A pentagon in the magnetic field B = 1.5

The vertices are (0, 0), (5, 0), (6, 1), (5, 2) and (0, 2). Bound the lowest eigenvalue λ₁ of the continuum (−i∇ − A)², with curl A = B and hard walls.

Bounds, including that on |A|, are rounded outwards (lower ones down, upper ones up). Percentages come from the printed bounds.

The flux is 1.5×11/2π = 2.63 quanta. Take A = B(−0.8y + 0.8, 0.2x − 0.5).

corner | A/B | squared
(0, 0) | (0.8, −0.5) | 0.89
(5, 0) | (0.8, 0.5) | 0.89
(6, 1) | (0, 0.7) | 0.49
(5, 2) | (−0.8, 0.5) | 0.89
(0, 2) | (−0.8, −0.5) | 0.89

So |A| ≤ 0.944B, and by the triangle inequality no √λₙ moves faster than 0.944 per unit of B. If the bound so carried for level n exceeds Ritz value n − 1, Lehmann–Goerisch restores tight lower bounds below n. Each step thus spends at least one level. At B = 0, where Lehmann–Goerisch starts the chain from Liu's bound on a higher level, 2.7917 ≤ λ₁ ≤ 2.7918. Each row carries one bound to the next field, checks it against the Ritz value below it, and encloses λ₁ there.

at the old B | new B | carried bound | Ritz | λ₁
λ₁₃ ≥ 22.06 | 0.4 | (√22.06 − 0.3776)² ≥ 18.65 | λ₁₂ ≤ 18.52 | 2.809 to 2.810
λ₁₂ ≥ 18.34 | 0.49 | (√18.34 − 0.08496)² ≥ 17.61 | λ₁₁ ≤ 17.52 | 2.819 to 2.820
λ₁₁ ≥ 17.42 | 0.72 | (√17.42 − 0.21712)² ≥ 15.65 | λ₁₀ ≤ 15.56 | 2.850 to 2.851
λ₁₀ ≥ 15.41 | 0.96 | (√15.41 − 0.22656)² ≥ 13.68 | λ₉ ≤ 13.57 | 2.896 to 2.897
λ₉ ≥ 13.53 | 1.02 | (√13.53 − 0.05664)² ≥ 13.11 | λ₈ ≤ 13.03 | 2.909 to 2.910
λ₈ ≥ 12.95 | 1.19 | (√12.95 − 0.16048)² ≥ 11.82 | λ₇ ≤ 11.71 | 2.951 to 2.952
λ₇ ≥ 11.68 | 1.33 | (√11.68 − 0.13216)² ≥ 10.79 | λ₆ ≤ 10.73 | 2.990 to 2.991
λ₆ ≥ 10.70 | 1.48 | (√10.70 − 0.1416)² ≥ 9.793 | λ₅ ≤ 9.758 | 3.037 to 3.038
λ₅ ≥ 9.694 | 1.5 | (√9.694 − 0.01888)² ≥ 9.576 | λ₄ ≤ 7.287 | 3.04421 to 3.04425

After 9 steps with 596 quintic functions (2.0 s), 3.04421 ≤ λ₁ ≤ 3.04425, a width of 0.016% of the magnetic shift, which is about 3.04425 − 2.7917 = 0.25255. Also 3.905 ≤ λ₂ ≤ 3.906 and 5.327 ≤ λ₃ ≤ 5.328. The Landau bound λ₁ ≥ B reaches 49% of λ₁, and the diamagnetic bound, which is the field-free 2.7917, reaches 92%. Uncertified, the field-free state has the position covariance C ≈ [0.998, 0; 0, 0.130], so its shift B² det C/tr C ≈ 0.259 in the best linear gauge is 1.03 times the true one.